Electron capture from B⁴⁺ (n = 2) into Na¹⁰⁺ (n = 4)

An electron in ℝ³ has H = −½Δ − 11/r_A − 5/r_B in atomic units, with A and B fixed R apart. In ξ = (r_A+r_B)/R and η = (r_B−r_A)/R, the level 5gσ of NaB¹⁵⁺ has axial angular momentum m = 0, no node in ξ and 4 nodes in η, and 6hσ has one more in η (the names are those of the united atom). How close do their energies E come for 7 ≤ R ≤ 10?

Bounds are rounded outwards (lower ones down, upper ones up). Percentages and the tables' bounds on the gap come from the printed numbers.

A's n = 4 parabolic state with n₁ = 0, n₂ = 3 has E ≈ −121/32 − 5/R − 90/(11R²) − 1560/(121R³), and B's n = 2 state with n₂ = 1 has E ≈ −25/8 − 11/R − 33/(5R²) − 66/(25R³). To order 1/R these uncertified curves meet at 6/(21/32) = 9.14, and with all their terms at 8.66. Their combinations have 3 + 1 = 4 or 5 nodes in η.

With E = −2p²/R², 2r_Ar_B(H−E) is the sum of X = −∂(ξ²−1)∂ + p²(ξ²−1) − 16Rξ on ξ > 1 and Y = −∂(1−η²)∂ + p²(1−η²) − 6Rη on |η| < 1. Both levels use X's lowest eigenvalue α, with Y's fifth or sixth β. Those never coincide, so 5gσ and 6hσ can't cross. As α + β grows with p and vanishes at a level, the level is above a trial energy exactly when α + β > 0 there. On Laguerre and Legendre series, X and Y are diagonal plus a sum of squares. Dropping the squares beyond a cut gives exact floors under α and β, and zeroing the coefficients beyond it gives ceilings.
At R = 8.612 and p = 12.918, 5gσ has α ≤ −116.707 and β ≤ 116.702, so α + β ≤ −0.005, and 6hσ has α ≥ −116.708 and β ≥ 116.714, so α + β ≥ 0.006. In Y, 166.9(1−η²) − 51.67η crests at η = −0.15 with the value 170.9, 54.2 above 5gσ's β ≈ 116.7, so the electron has to tunnel from B to A.

At 8.612, cuts at N Laguerre and L Legendre terms give:
N | L | 5gσ | 6hσ | apart by at least | time
2 | 13 | [−4.90, −4.49] | [−4.52, −4.33] | overlap | 20 ms
2 | 15 | [−4.63, −4.49] | [−4.51, −4.47] | overlap | 20 ms
2 | 17 | [−4.515, −4.499] | [−4.510, −4.498] | overlap | 30 ms
3 | 19 | [−4.50055, −4.50028] | [−4.49974, −4.49956] | 0.00054 | 30 ms
3 | 21 | [−4.500334, −4.500313] | [−4.499610, −4.499589] | 0.000703 | 20 ms
4 | 24 | [−4.500315, −4.500314] | [−4.499591, −4.499590] | 0.000723 | 30 ms

From 7 to 10 the two trade places. The last column has each one's probability (uncertified) of being on B's side of the crest in Y's potential.
R | 5gσ | 6hσ | gap ≤ | on B
7 | [−4.86, −4.85] | [−4.73, −4.72] | 0.14 | >0.99, 0.01
8.59 | [−4.5039, −4.5038] | [−4.5022, −4.5021] | 0.0018 | 0.95, 0.05
8.605 | [−4.50136, −4.50135] | [−4.50050, −4.50049] | 0.00087 | 0.76, 0.24
8.612 | [−4.5003146, −4.5003145] | [−4.4995909, −4.4995908] | 0.000724 | 0.48, 0.52
8.62 | [−4.49931, −4.49930] | [−4.49839, −4.49838] | 0.00093 | 0.19, 0.81
8.64 | [−4.4972, −4.4971] | [−4.4951, −4.4950] | 0.0022 | 0.03, 0.97
10 | [−4.380, −4.379] | [−4.296, −4.295] | 0.085 | <0.01, >0.99

A table says nothing between its rows, but the product RE falls as R grows, by the virial theorem. So on a stretch [x, y] the gap is at least (y × 6hσ's floor at y − x × 5gσ's ceiling at x)/y. For instance,
on [9.82, 10], (9.82×4.393 − 10×4.296)/10 ≥ 0.0179;
on [9.67, 9.82], (9.67×4.404 − 9.82×4.319)/9.82 ≥ 0.0177;
on [9.54, 9.67], (9.54×4.414 − 9.67×4.339)/9.67 ≥ 0.0156;
on [8.61208, 8.61254], (8.61208×4.5003 − 8.61254×4.49952)/8.61254 ≥ 0.000539;
on [8.61162, 8.61208], (8.61162×4.50036 − 8.61208×4.49958)/8.61208 ≥ 0.000539;
on [8.61116, 8.61162], (8.61116×4.50043 − 8.61162×4.49965)/8.61162 ≥ 0.000539;
on [7.08, 7.28], (7.08×4.82 − 7.28×4.68)/7.28 ≥ 0.00758;
on [7, 7.08], (7×4.85 − 7.08×4.71)/7.08 ≥ 0.0851.
113 stretches prove a gap of at least 0.000500, 178 stretches (4.0 s) prove 0.000670, and 294 stretches (6.0 s) prove 0.000710. So the least gap is in [0.000710, 0.000724], which fixes it to 2.0%; its top end is 0.023% of B⁴⁺'s n = 2 binding energy.

The slopes of the two series differ by 6/R² − 3.16/R³ − 30.8/R⁴ = 0.0704 at R = 8.61. With that, Landau–Zener theory (no bound) gives even odds of capture in one passage at the radial speed π(0.000724)²/(2 ln 2 × 0.0704) = 1.7×10⁻⁵.